Lehmann's and Ritz's bounds from two functions for a hindered plane rotor

(a) A plane rotor has H = −d²/dθ² + V with V = −(1/20) cos θ + (1/20) cos 2θ, on 2π-periodic functions and in units of its rotational constant. E₀ < E₁ < … are its levels among states even in θ. Enclose E₀ and E₁ with 2 × 2 matrices.
(b) As in (a), with V = −(1/10) cos θ + (1/20) cos 2θ.
(c) As in (a), with V = −cos θ + (1/20) cos 2θ.

Bounds, including those on roots, are rounded outwards (lower ones down, upper ones up). Percentage gaps come from the rounded numbers as printed.

(a) With c = cos θ ∈ [−1, 1], V = c²/10 − c/20 − 1/20.

Without V, level n is n². Since
  V + 1/8 = c²/10 − c/20 + 3/40 = (1/10)(c − 1/4)² + 11/160 ≥ 0
min–max gives E₂ ≥ 4 − 1/8 = 31/8.

Put K = H − 31/8, and take χ₁ = 1 and χ₂ = c. Then Kχ₁ = c²/10 − c/20 − 157/40 and Kχ₂ = c³/10 − c²/20 − 117c/40. Averaging over the normalized measure, ⟨cⁿ⁺²⟩/⟨cⁿ⟩ = (n + 1)/(n + 2) and odd moments vanish, so ⟨c²⟩ = 1/2, ⟨c⁴⟩ = 3/8 and ⟨c⁶⟩ = 5/16. Then
  A₁₁ = (χ₁, Kχ₁) = ⟨c²/10 − c/20 − 157/40⟩ = 1/20 − 157/40 = −31/8
  A₁₂ = (χ₁, Kχ₂) = ⟨c³/10 − c²/20 − 117c/40⟩ = −1/40
  A₂₂ = (χ₂, Kχ₂) = ⟨c⁴/10 − c³/20 − 117c²/40⟩ = 3/80 − 117/80 = −57/40
  B₁₁ = (Kχ₁, Kχ₁) = ⟨c⁴/100 − c³/100 − 313c²/400 + 157c/400 + 24649/1600⟩ = 3/800 − 313/800 + 24649/1600 = 24029/1600
  B₁₂ = (Kχ₁, Kχ₂) = ⟨c⁵/100 − c⁴/100 − 273c³/400 + 137c²/400 + 18369c/1600⟩ = −3/800 + 137/800 = 67/400
  B₂₂ = (Kχ₂, Kχ₂) = ⟨c⁶/100 − c⁵/100 − 233c⁴/400 + 117c³/400 + 13689c²/1600⟩ = 1/320 − 699/3200 + 13689/3200 = 65/16
and the overlaps are S = [[1, 0], [0, 1/2]]. A is negative definite, with determinant 4417/800.

Write E = 31/8 − s. Ritz's det(A + sS) = 0 is 400s² − 2690s + 4417 = 0, with roots of at least 3.87621 and 2.84878. Lehmann's det(B + sA) = 0 is 3533600s² − 23766170s + 39029169 = 0, with roots of at most 3.87653 and 2.84925. The latter is Ritz's method for 1/K on the vectors Kχ, and gives lower bounds on E₀ and E₁, since K has no third negative level.

So −0.00153 ≤ E₀ ≤ −0.00121 and 1.02575 ≤ E₁ ≤ 1.02622, gaps of 0.031% and 0.046% of the numerical spacing. The uncertified numerical values are −0.001515 and 1.025910.

(b) With c = cos θ ∈ [−1, 1], V = c²/10 − c/10 − 1/20.

Without V, level n is n². Since
  V + 3/40 = c²/10 − c/10 + 1/40 = (1/10)(c − 1/2)² ≥ 0
min–max gives E₂ ≥ 4 − 3/40 = 157/40 > 15/4.

Put K = H − 15/4, and take χ₁ = 1 and χ₂ = c. Then Kχ₁ = c²/10 − c/10 − 19/5 and Kχ₂ = c³/10 − c²/10 − 14c/5. Averaging over the normalized measure, ⟨cⁿ⁺²⟩/⟨cⁿ⟩ = (n + 1)/(n + 2) and odd moments vanish, so ⟨c²⟩ = 1/2, ⟨c⁴⟩ = 3/8 and ⟨c⁶⟩ = 5/16. Then
  A₁₁ = (χ₁, Kχ₁) = ⟨c²/10 − c/10 − 19/5⟩ = 1/20 − 19/5 = −15/4
  A₁₂ = (χ₁, Kχ₂) = ⟨c³/10 − c²/10 − 14c/5⟩ = −1/20
  A₂₂ = (χ₂, Kχ₂) = ⟨c⁴/10 − c³/10 − 14c²/5⟩ = 3/80 − 7/5 = −109/80
  B₁₁ = (Kχ₁, Kχ₁) = ⟨c⁴/100 − c³/50 − 3c²/4 + 19c/25 + 361/25⟩ = 3/800 − 3/8 + 361/25 = 2251/160
  B₁₂ = (Kχ₁, Kχ₂) = ⟨c⁵/100 − c⁴/50 − 13c³/20 + 33c²/50 + 266c/25⟩ = −3/400 + 33/100 = 129/400
  B₂₂ = (Kχ₂, Kχ₂) = ⟨c⁶/100 − c⁵/50 − 11c⁴/20 + 14c³/25 + 196c²/25⟩ = 1/320 − 33/160 + 98/25 = 5947/1600
and the overlaps are S = [[1, 0], [0, 1/2]]. A is negative definite, with determinant 8171/1600.

Write E = 15/4 − s. Ritz's det(A + sS) = 0 is 800s² − 5180s + 8171 = 0, with roots of at least 3.754855 and 2.720144. Lehmann's det(B + sA) = 0 is 6536800s² − 42335620s + 66800357 = 0, with roots of at most 3.755127 and 2.72138.

So −0.005127 ≤ E₀ ≤ −0.004855 and 1.028620 ≤ E₁ ≤ 1.029856, gaps of 0.026% and 0.12% of the numerical spacing. The uncertified numerical values are −0.0051090 and 1.0288619.

(c) With c = cos θ ∈ [−1, 1], V = c²/10 − c − 1/20.

Without V, level n is n². Since
  V + 19/20 = c²/10 − c + 9/10 = (1 − c)(9/10 − c/10) ≥ 0
min–max gives E₂ ≥ 4 − 19/20 = 61/20 > 3.

Put K = H − 3, and take χ₁ = 1 and χ₂ = c. Then Kχ₁ = c²/10 − c − 61/20 and Kχ₂ = c³/10 − c² − 41c/20. Averaging over the normalized measure, ⟨cⁿ⁺²⟩/⟨cⁿ⟩ = (n + 1)/(n + 2) and odd moments vanish, so ⟨c²⟩ = 1/2, ⟨c⁴⟩ = 3/8 and ⟨c⁶⟩ = 5/16. Then
  A₁₁ = (χ₁, Kχ₁) = ⟨c²/10 − c − 61/20⟩ = 1/20 − 61/20 = −3
  A₁₂ = (χ₁, Kχ₂) = ⟨c³/10 − c² − 41c/20⟩ = −1/2
  A₂₂ = (χ₂, Kχ₂) = ⟨c⁴/10 − c³ − 41c²/20⟩ = 3/80 − 41/40 = −79/80
  B₁₁ = (Kχ₁, Kχ₁) = ⟨c⁴/100 − c³/5 + 39c²/100 + 61c/10 + 3721/400⟩ = 3/800 + 39/200 + 3721/400 = 7601/800
  B₁₂ = (Kχ₁, Kχ₂) = ⟨c⁵/100 − c⁴/5 + 49c³/100 + 51c²/10 + 2501c/400⟩ = −3/40 + 51/20 = 99/40
  B₂₂ = (Kχ₂, Kχ₂) = ⟨c⁶/100 − c⁵/5 + 59c⁴/100 + 41c³/10 + 1681c²/400⟩ = 1/320 + 177/800 + 1681/800 = 3721/1600
and the overlaps are S = [[1, 0], [0, 1/2]]. A is negative definite, with determinant 217/80.

Write E = 3 − s. Ritz's det(A + sS) = 0 is 40s² − 199s + 217 = 0, with roots of at least 3.3608 and 1.6141. Lehmann's det(B + sA) = 0 is 3472000s² − 17771980s + 20442521 = 0, with roots of at most 3.3732 and 1.7455.

So −0.3732 ≤ E₀ ≤ −0.3608 and 1.2545 ≤ E₁ ≤ 1.3859, gaps of 0.74% and 7.8% of the numerical spacing. The uncertified numerical values are −0.36984 and 1.30689.